The head of the 1 ← 0 band of ¹¹B⁸¹Br

For the ¹Σ⁺ state of ¹¹B⁸¹Br, let ρ = r/(1.903 Å) > 0 be the scaled bond length and z = 1 − 1/ρ. At rotational quantum number J, in cm⁻¹,

H_J = 0.4804(−d²/dρ² + J(J + 1)/ρ²) + V, V = 243800z² − 244000z³ − 58000z⁴ − 81000z⁵ + 3200000z⁶.

The constant B = 0.4804 belongs to the reduced mass 9.6908 u. V was fitted to CCSD(T)/def2-TZVPP energies from 1.65 to 2.33 Å (rms error 2 cm⁻¹ about its unrounded minimum) and made to keep a single well outside that range; the rounded numbers define H_J.

Its eigenvalues are E(v, J), v = 0, 1, …. The R branch has lines R(J) = E(1, J + 1) − E(0, J). Find a J at which they stop rising and turn back, and prove it. All claims are about this model, not about experiment.

Bounds, including derived ones, are rounded outwards (lower ones down, upper ones up). Widths come from the rounded bounds, not all of which are printed.

An uncertified grid solution has rotational constants B₀ = 0.478373 and B₁ = 0.474331. With m = J + 1 the lines are then near 676.65 + 0.952704m − 0.004042m², highest at J ≈ 116.9. The centrifugal term −4Dm³, with D = 0.4804²/243800 = 9.47×10⁻⁷, moves this to 102.0, and the grid's own lines peak at J = 102. A proof needs opposite signs for

R(102) − R(101) = E(1, 103) − E(1, 102) − E(0, 102) + E(0, 101),
R(103) − R(102) = E(1, 104) − E(1, 103) − E(0, 103) + E(0, 102).

Upper bounds alone decide neither. Sharp lower bounds up to v = 1 need a rough one on v = 2. Sturm's theorem gives V ≥ 182900(z + 0.0046)² − 17 on z < 1. This Kratzer potential has the exact levels 182900·1.0046²·(1 − g/n²) − 17, with g = 182900/0.4804 = 380724.396 and n = v + ½ + √(g + (J + ½)²). Hence E(2, 101) ≥ 6274.7 (n = 627.821235), E(2, 102) ≥ 6367.3 (n = 627.984329), E(2, 103) ≥ 6460.7 (n = 628.148980) and E(2, 104) ≥ 6554.9 (n = 628.315185).

At J = 103, the 2 functions ρ^(694.3 + k) exp(−676ρ), k = 0, 1, have Ritz values θ = 5357.15, 5990.80, rounded up. The residuals (H − θᵢ)φᵢ of the Ritz vectors have the Gram matrix

G ≈ [124.0, −47.52; −47.52, 467.9].

The distances to 6460.7 are d = 1104, 469.9. Lehmann's lower bounds are the eigenvalues of the matrix form of Temple's formula,

θᵢδᵢⱼ − Gᵢⱼ/√(dᵢdⱼ) ≈ [5357.04, 0.07; 0.07, 5989.80],

namely E(0, 103) ≥ 5357.03 and E(1, 103) ≥ 5989.80.

The table's first two rows take their upper bounds from ρ^694.3 to ρ^695.3, times exp(−676ρ), and each later row adds one power at either end. Widths of enclosures are relative to 2B = 0.9608, the spacing of lines near the band's origin. Bounds that are not printed are kept to 7 decimals. Lehmann's times leave out optimizing the Kratzer potential and the exponents.

lower bounds | width of E(0, 103) | width of E(1, 103) | R(102) − R(101) | R(103) − R(102) | time
Kratzer | 3750% | 10300% | [−135, 135] | [−135, 135] | 200 ms
Lehmann, 2 functions | 12% | 104% | [−1.2, 1.2] | [−1.2, 1.2] | 20 ms
Lehmann, 4 functions | 0.16% | 101% | [−1.0, 1.0] | [−1.0, 1.0] | 30 ms
Lehmann, 6 functions | 0.0065% | 0.10% | [0.0083, 0.0105] | [−0.0020, 0.0002] | 30 ms
Lehmann, 8 functions | 2.1×10⁻⁵% | 0.0012% | [0.009337, 0.009356] | [−0.000937, −0.000908] | 40 ms
Lehmann, 10 functions | 1.0×10⁻⁵% | 5.2×10⁻⁵% | [0.0093476, 0.0093488] | [−0.0009210, −0.0009198] | 40 ms

Both signs are first decided with 8 functions. The last row gives

J | E(0, J) | E(1, J + 1) | R(J)
101 | [5169.1074109, 5169.1074110] | [5896.9754360, 5896.9754365] | [727.8680250, 727.8680256]
102 | [5262.6768915, 5262.6768916] | [5990.5542648, 5990.5542653] | [727.8773732, 727.8773738]
103 | [5357.0836818, 5357.0836819] | [6084.9601347, 6084.9601352] | [727.8764528, 727.8764534]

So the R branch of ¹¹B⁸¹Br turns back at J = 102, about 51.2 cm⁻¹ above the band's origin. The rigid estimate 116.9 is 15 lines too late, and the corrected one, 102.0, names the right line.

Gaps and ratios use the printed bounds unless stated. Intermediate decimals and uncertified values are each rounded from full precision, but the formula for the lines and both estimates of J use the printed constants.